A Delsarte–Yudin test of the harmonic frame {0, 1, 2, 4, 5, 7} modulo 11 as a ground state of 1/r⁶ on ℂP⁵

N = 11 pure states of a system with 6 levels act as classical particles. Unit vectors x and y have the distance r = √(1 − |⟨x,y⟩|²). The energy E sums 1/r⁶ over all 55 pairs, and E₀ is its minimum. The candidate is the states with amplitudes ω^(ja)/√6, where ω = exp(2πi/11), a runs over 0, 1, 2, 4, 5, 7, and j = 0, …, 10.

Bounds are rounded outwards (lower ones down, upper ones up).

Among the a, the differences 1, 2, …, 5 modulo 11 occur 3, 3, 3, 3, 3 times. So |Σ ω^(ja)|² = 3, 3, 3, 3, 3 for j = 1, …, 5, and dividing by 36 gives the squared overlaps.

With t = |⟨x,y⟩|², a pair has f(t) = 1/(1 − t)³. The zonal polynomials of ℂP⁵ are P₁ = (6t − 1)/5, P₂ = (28t² − 14t + 1)/15, P₃ = (120t³ − 108t² + 24t − 1)/35, … Decimals are calculated from unrounded values, and then rounded.
t | partners n | f | P₁ | P₂ | P₃
1/12 | 10 | 1728/1331 | −1/10 | 1/540 | 23/2520
So E/N = ½ Σ n f = 8640/1331. The candidate's structure factors S_k = 1 + Σ n P_k are S₁ = 0, S₂ = 55/54, S₃ = 275/252, so it's a 1-design. Any configuration's S_k are sums of squares, and for h = Σ c_k P_k,
2E/N = 11c₀ − h(1) + Σ n (f − h) + Σ_(k≥1) c_k S_k.
A bound needs h ≤ f and c₁, c₂, … ≥ 0.

Equality needs h to touch f at the candidate's value of t, tangentially. That takes degree 1, which the design's strength covers. At t = 1/12, f = 1728/1331 and f′ = 62208/14641, so the tangent is h = 24192/14641 + (51840/14641) P₁. The slack f − h = (144/14641)(t − 1/12)²(817 − 1128t + 432t²)/(1 − t)³ is nonnegative on [0, 1).

Hence E₀/N ≥ (11c₀ − h(1))/2 = (11 × 24192/14641 − 6912/1331)/2. Both slack sums vanish exactly on the candidate, so it is a ground state, and 6.49135 ≤ E₀/N ≤ 6.49136. Newton's products have no negative coefficient on P₁, P₂, …, so the proof works for every f with nonnegative derivatives: the candidate is universally optimal in Cohn and Kumar's sense.